Ground-state bootstrap of a Kerr oscillator with one- and two-photon driving

A bosonic mode a has, with no cut-off on the number of quanta,
  H = a†²a² − 4a†a + 2(a† + a) + 0.25(a†² + a²).
Bound its lowest eigenvalue E₀ on both sides.

Bounds, including derived ones, are rounded outwards (lower ones down, upper ones up). Widths and growth factors come from the printed numbers.

Means are taken in a ground state, averaged over complex conjugation, so they are real. The equation of motion is
  [a, H] = 2a†a² + 0.5a† − 4a + 2
For y(m, n) = ⟨a†ᵐaⁿ⟩, stationarity is the recursion
  2(m − n) y(m + 1, n + 1) − 0.5n y(m + 1, n − 1) + (m − n)(m + n − 5) y(m, n) + 0.5m y(m − 1, n + 1) − 2n y(m, n − 1) + 2m y(m − 1, n) − 0.25n(n − 1) y(m, n − 2) + 0.25m(m − 1) y(m − 2, n) = 0
Some of its first cases, as ⟨[O, H]⟩ = 0, are
  O = a: 2⟨a†a²⟩ − 3.5⟨a⟩ + 2 = 0
  O = a²: 4⟨a†a³⟩ − 6⟨a²⟩ + ⟨a†a⟩ + 4⟨a⟩ + 0.5 = 0
  O = a†a²: 2⟨a†²a³⟩ − 0.5⟨a³⟩ − ⟨a†a²⟩ − 2⟨a²⟩ + 4⟨a†a⟩ + 0.5⟨a⟩ = 0
  O = a³: 6⟨a†a⁴⟩ − 6⟨a³⟩ + 1.5⟨a†a²⟩ + 6⟨a²⟩ + 1.5⟨a⟩ = 0
No operator lowers the ground energy, so ⟨O†[H, O]⟩ ≥ 0:
  O = a: −2⟨a†²a²⟩ − 0.5⟨a²⟩ + 4⟨a†a⟩ − 2⟨a⟩ ≥ 0
  O = a†: 2⟨a†²a²⟩ + 0.5⟨a²⟩ + 2⟨a⟩ − 4 ≥ 0
  O = a†a: −⟨a²⟩ − 2⟨a⟩ ≥ 0
  O = a²: −4⟨a†³a³⟩ − ⟨a†a³⟩ + 6⟨a†²a²⟩ − 4⟨a†a²⟩ − 0.5⟨a²⟩ ≥ 0
  O = a†²: 4⟨a†³a³⟩ + ⟨a†a³⟩ + 18⟨a†²a²⟩ + 4⟨a†a²⟩ + 2.5⟨a²⟩ + 8⟨a⟩ − 12 ≥ 0

For a short certificate, H equals −10.9 + v†Gv, where the positive pivots of G's Gaussian elimination show that it is a sum of squares:
  v = (a², a†a, a, a†, 1), G = [0.1348, 0, 0.3176, 0, 0.3137; 0, 0.8652, −0.4523, 0.1347, −2.945; 0.3176, −0.4523, 0.99785, −0.0637, 2.306; 0, 0.1347, −0.0637, 0.02695, −0.4407; 0.3137, −2.945, 2.306, −0.4407, 10.87305], pivots ≈ 0.13, 0.87, 0.013, 0.0025, 0.056
So E₀ ≥ −10.9.

By themselves, squares O†O with O above degree 2 add nothing, since their leading terms can't cancel. They count in the rows that impose both ⟨O†O⟩ ≥ 0 and ⟨O†[H, O]⟩ ≥ 0. The table has the least and greatest ⟨H⟩ that the constraints allow, for all O up to a degree, from exactly checked semidefinite duals. The width between them is relative to 1.88, the best upper bound's gain over the best coherent state, whose energy is about −8.837.

constraints | free moments | lower | upper | width | seconds
squares only | 8 | −10.734 | none | — | 0.01
both, degree 2 | 7 | −10.732 | −9.16 | 0.84 | 0.02
both, degree 3 | 10 | −10.71937 | −10.7104 | 0.0048 | 0.04
both, degree 4 | 13 | −10.71914010 | −10.7191351 | 2.7×10⁻⁶ | 0.06
both, degree 5 | 16 | −10.71914010 | −10.71914009 | 5.3×10⁻⁹ | 0.1

A trial state with 70 oscillator states gives E₀ ≤ −10.71914009. With constraints left out at degree 3, each bound's distance from the opposite end of the best interval, [−10.71914010, −10.71914009], grows by the factor in brackets:

restriction | lower | upper
O above degree 2 only annihilates | −10.7242 (×22) | −9.96 (×87)
O above degree 2 has at most one creation operator | −10.7233 (×18) | −10.42 (×34)
⟨O†[H, O]⟩ ≥ 0 only to degree 2, stationarity kept | −10.7210 (×8.1) | −10.46 (×30)
⟨O†O⟩ only to degree 2 | −10.7283 (×40) | −10.681 (×4.4)

With ⟨H⟩ at most the trial state's energy, the constraints bound other means, beside uncertified values.

mean of | certified at degree 3 | an optimum with squares only
a†a | [2.84518, 2.84591] | 2.85
a†²a² | [5.8442, 5.8478] | 5.83
a† + a | [−2.93281, −2.93216] | −2.92
a†² + a² | [2.72707, 2.72799] | 2.70

The best coherent state, rounded to a = −1.5, gives E₀ ≤ −8.812. On the Fock states |1⟩, |2⟩, |3⟩, |4⟩, |5⟩,
  H = [−4, 2√2, 0.25√6, 0, 0; 2√2, −6, 2√3, 0.5√3, 0; 0.25√6, 2√3, −6, 4, 0.5√5; 0, 0.5√3, 4, −4, 2√5; 0, 0, 0.5√5, 2√5, 0],
and the vector (0.23, −0.76, 1, −0.59, 0.14) gives E₀ ≤ −10.7152. The ratio ⟨a†²a²⟩/⟨a†a⟩² is in [0.7215, 0.7224], so the number distribution is narrower than Poisson's. The variance of a + a† is in [0.8160, 0.8223], below the vacuum's 1.